The best order of 7 unequal screened charges in a linear harmonic trap

7 classical particles move on the x axis: 3 of kind A (charge q = 2, trap energy 0.5x²), 1 of kind B (charge q = 3, trap energy 0.5x²), 1 of kind C (charge q = 3, trap energy 1.5x²) and 2 of kind D (charge q = 4, trap energy x²). A pair at distance r adds qq′ exp(−r)/r. Find the order in the ground state, and enclose its energy E₀.

Bounds, including the cost of other orders, are rounded outwards (lower ones down, upper ones up), and the closest rival's energy down and its slack up. Percentages come from the printed bounds.

Clusters first. Write each trap energy as kx²/2. The k total 11, so Lagrange's identity bounds the trap energy below by Σ_pairs kk′r²/22, and each pair can be minimized alone.
pair | number | energy | best r | minimum
AA | 3 | (1/22)r² + 4 exp(−r)/r | 2.391 | 0.4130
AB | 3 | (1/22)r² + 6 exp(−r)/r | 2.602 | 0.4787
AC | 3 | (3/22)r² + 6 exp(−r)/r | 2.051 | 0.9499
AD | 6 | (1/11)r² + 8 exp(−r)/r | 2.391 | 0.8260
BC | 1 | (3/22)r² + 9 exp(−r)/r | 2.246 | 1.1119
BD | 2 | (1/11)r² + 12 exp(−r)/r | 2.602 | 0.9573
CD | 2 | (3/11)r² + 12 exp(−r)/r | 2.051 | 1.8997
DD | 1 | (2/11)r² + 16 exp(−r)/r | 2.391 | 1.6520
So E₀ ≥ 18.95. The sum of a triple's three such pair energies has the minimum (certified as below) AAA 1.638 (×1), AAB 1.784 (×3), ACA 2.602 (×3), ADA 2.549 (×6), ACB 2.837 (×3), ADB 2.766 (×6), ACD 4.203 (×6), ADD 4.182 (×3), BCD 4.508 (×2), BDD 4.480 (×1), DCD 6.413 (×1). Each pair lies in 5 triples, and dividing the total by 5 gives E₀ ≥ 22.57. The 35 clusters of 4, divided by 10, give 26.87. The 21 clusters of 5, divided by 10, give 30.11.

In a fixed order each pair energy is convex in x′ − x, so it lies above its tangent at trial positions, a constant force qq′ e⁻ʳ(1 + r)/r². The particles then decouple. With G the net force on one from the others, minimizing kx²/2 − Gx gives E ≥ E_trial − Σ (kx − G)²/(2k) for that whole order. Take AADCDAB at −3.34, −2.29, −1.16, −0.01, 1.13, 2.25, 3.48. For each later particle, a row gives the distance, the pair energy and the force on that particle.
A₁ | 1.05, 1.3331, 2.603 | 2.18, 0.4148, 0.605 | 3.33, 0.0645, 0.084 | 4.47, 0.0205, 0.025 | 5.59, 0.0027, 0.003 | 6.82, 0.001, 0.001
A₂ | 1.13, 2.287, 4.311 | 2.28, 0.2692, 0.387 | 3.42, 0.0765, 0.099 | 4.54, 0.0094, 0.011 | 5.77, 0.0032, 0.004
D₃ | 1.15, 3.304, 6.177 | 2.29, 0.7075, 1.017 | 3.41, 0.0775, 0.1 | 4.64, 0.025, 0.03
C₄ | 1.14, 3.3665, 6.32 | 2.26, 0.277, 0.4 | 3.49, 0.0787, 0.101
D₅ | 1.12, 2.3306, 4.411 | 2.35, 0.487, 0.694
A₆ | 1.23, 1.4258, 2.585
particle | G | kx | slack
A₁ | −3.321 | −3.34 | 0.00018
A₂ | −2.209 | −2.29 | 0.0033
D₃ | −2.408 | −2.32 | 0.0019
C₄ | −0.173 | −0.03 | 0.0034
D₅ | 2.356 | 2.26 | 0.0023
A₆ | 2.34 | 2.25 | 0.0041
B₇ | 3.415 | 3.48 | 0.0021
The rows' pair energies sum to 1.8366 + 2.6453 + 4.114 + 3.7222 + 2.8176 + 1.4258, and the trap adds 19.4090. The minimum for AADCDAB is therefore in [35.953, 35.971].

trial for AADCDAB | lower | upper | gap/E₀
equal spacing 1.1 from −3.3, matched to the equilibrium | 34.7 | 36.2 | 4.2%
equilibrium rounded to 0.1 | 34.3 | 36.1 | 5.0%
equilibrium rounded to 0.01 | 35.953 | 35.971 | 0.050%
equilibrium rounded to 0.001 | 35.969198 | 35.969275 | 0.00021%
Measured from the final upper bound, the cluster bounds leave 47%, 37%, 25% and 16%.

The closest rival, ADACDAB, taken at −3.27, −1.96, −0.91, 0.01, 1.15, 2.27, 3.49, has the unbalanced forces 0.016, −0.009, 0.095, −0.057, −0.032, 0.005, −0.007, so it can't go below its energy less its slack, 36.438 − 0.006 = 36.432. Certifying all 210 orders (up to reflection) at their equilibria, in interval arithmetic, took 0.3 s. The table has the lowest 14 and the highest two.
rank | order | spacings | E, at least
1 | AADCDAB | 1.05, 1.12, 1.15, 1.15, 1.12, 1.22 | 35.969269
2 | ADACDAB | 1.31, 1.05, 0.92, 1.14, 1.12, 1.22 | 36.438
3 | AADCADB | 1.05, 1.12, 1.14, 0.91, 1.05, 1.49 | 36.459
4 | ADDCAAB | 1.31, 1.29, 1.12, 0.95, 0.89, 1.21 | 36.517
5 | AAACDDB | 1.04, 0.89, 0.95, 1.11, 1.29, 1.50 | 36.551
6 | AAADCDB | 1.03, 0.88, 1.03, 1.11, 1.21, 1.51 | 36.591
7 | ADCDAAB | 1.33, 1.22, 1.11, 1.02, 0.88, 1.20 | 36.610
8 | AADACDB | 1.04, 1.11, 1.00, 0.89, 1.20, 1.51 | 36.819
9 | ADCADAB | 1.33, 1.21, 0.89, 0.99, 1.11, 1.21 | 36.836
10 | AADDCAB | 1.04, 1.11, 1.23, 1.11, 1.05, 1.23 | 36.872
11 | AACDDAB | 1.06, 1.05, 1.11, 1.23, 1.11, 1.21 | 36.927
12 | ADACADB | 1.31, 1.05, 0.91, 0.91, 1.05, 1.49 | 36.938
13 | AADCDBA | 1.05, 1.12, 1.15, 1.14, 1.27, 1.16 | 36.955
14 | ADADCAB | 1.30, 1.04, 0.99, 1.10, 1.05, 1.23 | 37.33
209 | CAAABDD | 0.89, 0.74, 0.73, 0.84, 1.07, 1.35 | 46.46
210 | CAABADD | 0.89, 0.75, 0.83, 0.84, 0.96, 1.35 | 46.47
The first equilibrium's energy is at most 35.969270. So 35.969269 ≤ E₀ ≤ 35.969270, and the ground state is AADCDAB. Any inequivalent order costs at least 0.46 more, about 1.3% of E₀.